H₇⁶⁺ as a centred octahedron: a two-sided bound from Temple's inequality, with the next level bounded by Sturmians

An electron moves around these fixed nuclei, with positions (x, y, z) in bohr:
  1: charge 1 at (0, 0, 0)
  2: charge 1 at (1.2, 0, 0)
  3: charge 1 at (0, 1.2, 0)
  4: charge 1 at (−1.2, 0, 0)
  5: charge 1 at (0, −1.2, 0)
  6: charge 1 at (0, 0, 1.2)
  7: charge 1 at (0, 0, −1.2)
E is the ground-state energy. In atomic units, without the constant repulsion between the nuclei, H = −∇²/2 + V, where V is the sum over the nuclei of −(charge)/(distance from the nucleus). Write Δ for ∇².
A variational calculation with many Gaussians gives E ≈ −5.144 (computed). It guides the search, but the proof does not rely on it. The task is to bound E from both sides, without a basis set. Proved bounds are rounded outwards at each step, and the window comes from the printed bounds.

Let E₁ be the next level among states that are even in x, y and z, as the lowest one is. On these states (H − E)(H − E₁) ≥ 0, as no level lies between. For a trial state with mean ⟨H⟩ < E₁ and variance σ² = ⟨H²⟩ − ⟨H⟩², that gives
  ⟨H⟩ − σ²/(E₁ − ⟨H⟩) ≤ E ≤ ⟨H⟩ (Temple's inequality).
E₁ may be replaced by a proved lower bound that is still above ⟨H⟩, but not by a variational estimate, which is too high. So first bound E₁ from below.

Let T = (k² − ∇²)/2. By the Birman–Schwinger principle, H has as many levels below −k²/2 as −kT⁻¹V has eigenvalues above k. For one nucleus of charge Z, that operator's eigenvalues are Z/n, and its eigenfunctions are the Sturmians of shell n, which are hydrogen-like orbitals that all have the exponent k. Keep the shells n ≤ N on each nucleus, and raise its other eigenvalues to Z/(N + 1). In the inner product ⟨f|T|g⟩, that gives
  −kT⁻¹V ≤ C + F,
where the number C is the sum of Z/(N + 1) over the nuclei, and F is the sum of Z(1/n − 1/(N + 1)) times the projection on each shell that is kept. F has finite rank, so its eigenvalues are those of a small matrix of the Sturmians' overlaps. These are polynomials times exponentials, such as (1 + kR) exp(−kR) for two 1s Sturmians a distance R apart. If C plus F's second largest eigenvalue on these states is at most k, then E₁ ≥ −k²/2. Each step tries one more shell on each group of nuclei, up to N = 3, and keeps the best if it gains enough. Here are the smallest such k, rounded up, as shells are added, where N is listed for the groups of nuclei {1} and {2, 3, 4, 5, 6, 7}:
  N | size of the matrix | C | k | F's two largest eigenvalues | −k²/2, rounded down
  1, 1 | 4 | 3.500 | 4 | 0.568, 0.492 | −8.00
  2, 1 | 5 | 3.333 | 3.85 | 0.704, 0.511 | −7.42
  1, 2 | 10 | 2.500 | 3.14 | 0.955, 0.638 | −4.93 (kept)
  2, 2 | 11 | 2.333 | 2.97 | 1.167, 0.631 | −4.42
  1, 3 | 22 | 2.000 | 2.74 | 1.559, 0.734 | −3.76 (kept)
  2, 3 | 23 | 1.833 | 2.57 | 1.841, 0.730 | −3.31 (kept)
One more step, not shown, raises the bound by less than 5% of its distance from the computed E, so it is not kept. At k = 2.57, the condition was verified in interval arithmetic, which proves E₁ ≥ −3.31.

Terms that are alike share a coefficient, and are written as sums:
  Σ is over all the nuclei
  Σ_A is over nucleus 1
  Σ_B is over nuclei 2, 3, 4, 5, 6 and 7
  Σ_K is over the pairs (1, 2), (1, 3), (1, 4), (1, 5), (1, 6) and (1, 7), 1.2 apart
  Σ_L is over the pairs (2, 3), (2, 5), (2, 6), (2, 7), (3, 4), (3, 6), (3, 7), (4, 5), (4, 6), (4, 7), (5, 6) and (5, 7), 1.7 apart
  Σ_T is over the triples (1, 2, 3), (1, 2, 5), (1, 2, 6), (1, 2, 7), (1, 3, 4), (1, 3, 6), (1, 3, 7), (1, 4, 5), (1, 4, 6), (1, 4, 7), (1, 5, 6) and (1, 5, 7)
  Σ_U is over the triples (2, 3, 6), (2, 3, 7), (2, 5, 6), (2, 5, 7), (3, 4, 6), (3, 4, 7), (4, 5, 6) and (4, 5, 7)
Inside a sum, a, b and d are the electron's distances from the first, second and third nucleus. So |∇a| = 1 and Δa = 2/a, and c = ∇a·∇b is the cosine of the angle between the directions to the two nuclei. Also r² = x² + y² + z².

Now take ψ = P, with P a combination of Slater-like functions, so that Hψ = VP − ΔP/2. The variance is the mean square of Hψ/ψ − ⟨H⟩, the deviation of the local energy. The tables of regions show where that is large, but do not steer the search. Each round scans a fixed list of functions, with exponents and constants sized from the variational calculation, skipping any that are nearly combinations of those in use. Of the candidates that do not raise ⟨H⟩ too far, it keeps the one that gives the least σ². The others shown are sampled afterwards, favouring a low σ² or ⟨H⟩ but leaving out near-ties with the one kept. These rounds are only computed, and the last state is then treated rigorously.

Using the computed E, draw an exponent at random near 0.9√(−2E), and round it. Start with equal orbitals on all the nuclei, P = Σ(exp(−3.1a)).
Then ⟨H⟩ ≈ −3.96 and σ² ≈ 27. Temple's correction is about 27/0.65 ≈ 42.

Round 1. The variance comes from these regions:
  region | probability | share of σ² | mean deviation there
  within 0.5 of nucleus 1 | 11% | 10% | within ±0.5
  within 0.5 of nucleus 2, 3, 4, 5, 6 or 7 | 40% | 78% | 3
  elsewhere | 49% | 12% | −2.3
Some of the candidates have these Laplacians:
  f = Σ_B(a² exp(−6a)), Δf = Σ_B((6 − 36a + 36a²) exp(−6a)).
  f = exp(−3.1√(2 + r²)), Δf = (9.61r²/(2 + r²) + 3.1r²/((2 + r²)√(2 + r²)) − 9.3/√(2 + r²)) exp(−3.1√(2 + r²)).
  f = Σ_L(b exp(−3.1a) + a exp(−3.1b)), Δf = Σ_L((2/b − 6.2b/a + 9.61b − 6.2c) exp(−3.1a) + (2/a − 6.2a/b + 9.61a − 6.2c) exp(−3.1b)).
  f = Σ_K(exp(−1.55a − 1.55b)), Δf = Σ_K((−3.1/a − 3.1/b + 4.805(1 + c)) exp(−1.55a − 1.55b)).
  f = Σ_A(exp(−3.1a)/(3 + a)), Δf = Σ_A((−6.2/(a(3 + a)) + 9.61/(3 + a) − 2/(a(3 + a)²) + 6.2/(3 + a)² + 2/(3 + a)³) exp(−3.1a)).
With the coefficients that minimize σ² for each of the 81 candidates, the results include:
  function | its coefficient | ⟨H⟩ | σ²
  Σ_B(a² exp(−6a)) | 18 | −4.2544 | 7.52
  exp(−3.1√(2 + r²)) | 340 | −5.1352 | 0.298
  Σ_L(b exp(−3.1a) + a exp(−3.1b)) | −0.10 | −4.3935 | 23.1
  Σ_K(exp(−1.55a − 1.55b)) | −28 | −5.0244 | 0.894
  Σ_T((a + b + d) exp(−1.1a − 1.1b − 1.1d)) | 5.2 | −5.1409 | 0.0300
  Σ_A(exp(−3.1a)/(3 + a)) | no gain (meaning under about 1%)
Keep Σ_T((a + b + d) exp(−1.1a − 1.1b − 1.1d)). Rounded, P = Σ(exp(−3.1a)) + 5 Σ_T((a + b + d) exp(−1.1a − 1.1b − 1.1d)).
Then ⟨H⟩ ≈ −5.141 and σ² ≈ 0.030. Temple's correction is about 0.030/1.8 ≈ 0.017.

Round 2. The variance comes from these regions:
  region | probability | share of σ² | mean deviation there
  within 0.5 of nucleus 1 | 16% | 64% | −0.22
  within 0.5 of nucleus 2, 3, 4, 5, 6 or 7 | 16% | 22% | 0.02
  elsewhere | 68% | 14% | 0.05
Some of the candidates have these Laplacians:
  f = Σ_K((b² − a²) exp(−10b)), Δf = Σ_K((20a²/b − 60b − 100a² + 40ac + 100b²) exp(−10b)).
  f = Σ_K(exp(−3.1a − 1.55b)), Δf = Σ_K((−6.2/a − 3.1/b + 2.4025(5 + 4c)) exp(−3.1a − 1.55b)).
  f = Σ_A(a² exp(−3.1a)), Δf = Σ_A((6 − 18.6a + 9.61a²) exp(−3.1a)).
With the coefficients that minimize σ² for each of the 80 candidates, the results include:
  function | its coefficient | ⟨H⟩ | σ²
  Σ_K(exp(−1.55a − 1.55b)) | 4.8 | −5.14342 | 0.00225
  Σ_U((a + b + d) exp(−1.1a − 1.1b − 1.1d)) | −2.8 | −5.14299 | 0.0103
  Σ_K((b² − a²) exp(−10b)) | 0.083 | −5.14074 | 0.0220
  Σ_U(exp(−1.1a − 1.1b − 1.1d)) | −7.2 | −5.14288 | 0.0131
  Σ_K(exp(−3.1a − 1.55b)) | 1.4 | −5.14306 | 0.00661
  Σ_A(a² exp(−3.1a)) | −9.5 | −5.14349 | 0.0115
Keep Σ_K(exp(−1.55a − 1.55b)). Rounded, P = Σ(exp(−3.1a)) + 6.7 Σ_T((a + b + d) exp(−1.1a − 1.1b − 1.1d)) + 5 Σ_K(exp(−1.55a − 1.55b)).
Then ⟨H⟩ ≈ −5.1434 and σ² ≈ 0.0023. Temple's correction is about 0.0023/1.8 ≈ 0.0013.
One more round finds a smaller σ², but it is below the search's preset floor on σ², so that state is not kept, and the search stops.

For the last state kept, integration with interval arithmetic on boxes, with separate bounds at the nuclei and far away, gives −5.14349 ≤ ⟨H⟩ ≤ −5.14328 and σ² ≤ 0.00228. Temple's correction is at most 0.00228/1.83 ≤ 0.00125, which proves −5.14474 ≤ E ≤ −5.14328, a window of 0.0015.